Inner projections for two particles on a sphere, with inverse-quartic repulsion

Two spin-½ fermions on the surface of a sphere in ℝ³ have H = −½(∇₁² + ∇₂²) + V, with V = 50/r⁴ along the chord r, for unit radius. E is the second level of symmetry ³P°, whose states are functions of r times z₁ − z₂.

Bounds are rounded outwards (lower ones down, upper ones up). Gaps come from the printed numbers.

Write the state as f(r) times the free state with orbital momenta 0 and 1. On f, H = 1 + K + V, and means ⟨…⟩ have the weight r³ on [0, 2]. Here Krᵏ = ¼k(k + 4) rᵏ − k(k + 2) rᵏ⁻², so Kr = −3/r + (5/4)r, Kr² = −8 + 3r² and Kr³ = −15r + (21/4)r³. Its levels are 0, 3, 8, 15, 24, … ⟨Krᵏ⟩ = 0 and ⟨r⟩ = 8/5 give ⟨r⁻¹⟩ = 2/3, ⟨r²⟩ = 8/3, ⟨r³⟩ = 32/7, ⟨r⁴⟩ = 8, ⟨r⁵⟩ = 128/9, ⟨r⁶⟩ = 128/5, ⟨r⁷⟩ = 512/11, ⟨r⁸⟩ = 256/3, ⟨r⁹⟩ = 2048/13 and ⟨r¹⁰⟩ = 2048/7.

Schwarz's inequality gives V ≥ |g⟩⟨g|/⟨g²/V⟩ for any g. Choosing g = (K − ε)f makes this weaker repulsion solvable: it lifts as many of K's levels above ε as the quadratic form G = ⟨fg⟩ + ⟨g²/V⟩ has negative directions. Try f = 1 − (3/8)r², with Kf = 3 − (9/8)r² and 1/V = r⁴/50:
⟨f²⟩ = ⟨1 − (3/4)r² + (9/64)r⁴⟩ = 1 − 2 + 9/8 = 1/8
⟨r⁴f²⟩ = ⟨r⁴ − (3/4)r⁶ + (9/64)r⁸⟩ = 8 − 96/5 + 12 = 4/5.
So G = (2/125)(ε − 3)² − (1/8)(ε − 3), negative from 3.000 to 10.813. K's next level is 8, so this proves only E − 1 ≥ 8.

At ε = 13.43, two of three levels must be lifted:
f = 1 + 0.437r − 1.537r² + 0.5409r³
g = −1.311/r − 1.134 − 13.43616r + 16.03091r² − 4.424562r³
⟨fg⟩ ≈ −0.3492
⟨g²/V⟩ ≈ 0.09270;
f = 1 + 4.265r − 8.842r² + 3.377r³
g = −12.795/r + 57.306 − 102.6027r + 92.22206r² − 27.62386r³
⟨fg⟩ ≈ −4.51520
⟨g²/V⟩ ≈ 4.51128.
G ≈ [[−0.25650, −0.000124], [−0.000124, −0.00392]] is negative definite, so E − 1 ≥ 13.43. Bazley's projection on 2, 3, 4, 8 and 16 of K's eigenfunctions gives 8.000, 13.492, 13.718, 13.7339517 and 13.733960048.

Building f from the first n of 1, r, r², …, with Rayleigh–Ritz in r, r², r³, …, encloses E − 1. Gaps are relative to V's shift of this level, about 10.7.
n | lower | upper | gap | time
3 | 12.49 | 20.53 | 75% | 10 ms
4 | 13.43 | 14.60 | 11% | 20 ms
6 | 13.7336 | 13.7360 | 0.022% | 30 ms
8 | 13.73392 | 13.73404 | 0.0011% | 40 ms
12 | 13.733960022 | 13.733960122 | 9.3×10⁻⁷% | 80 ms
So, with Bazley's lower bound, 14.733960048 ≤ E ≤ 14.733960122.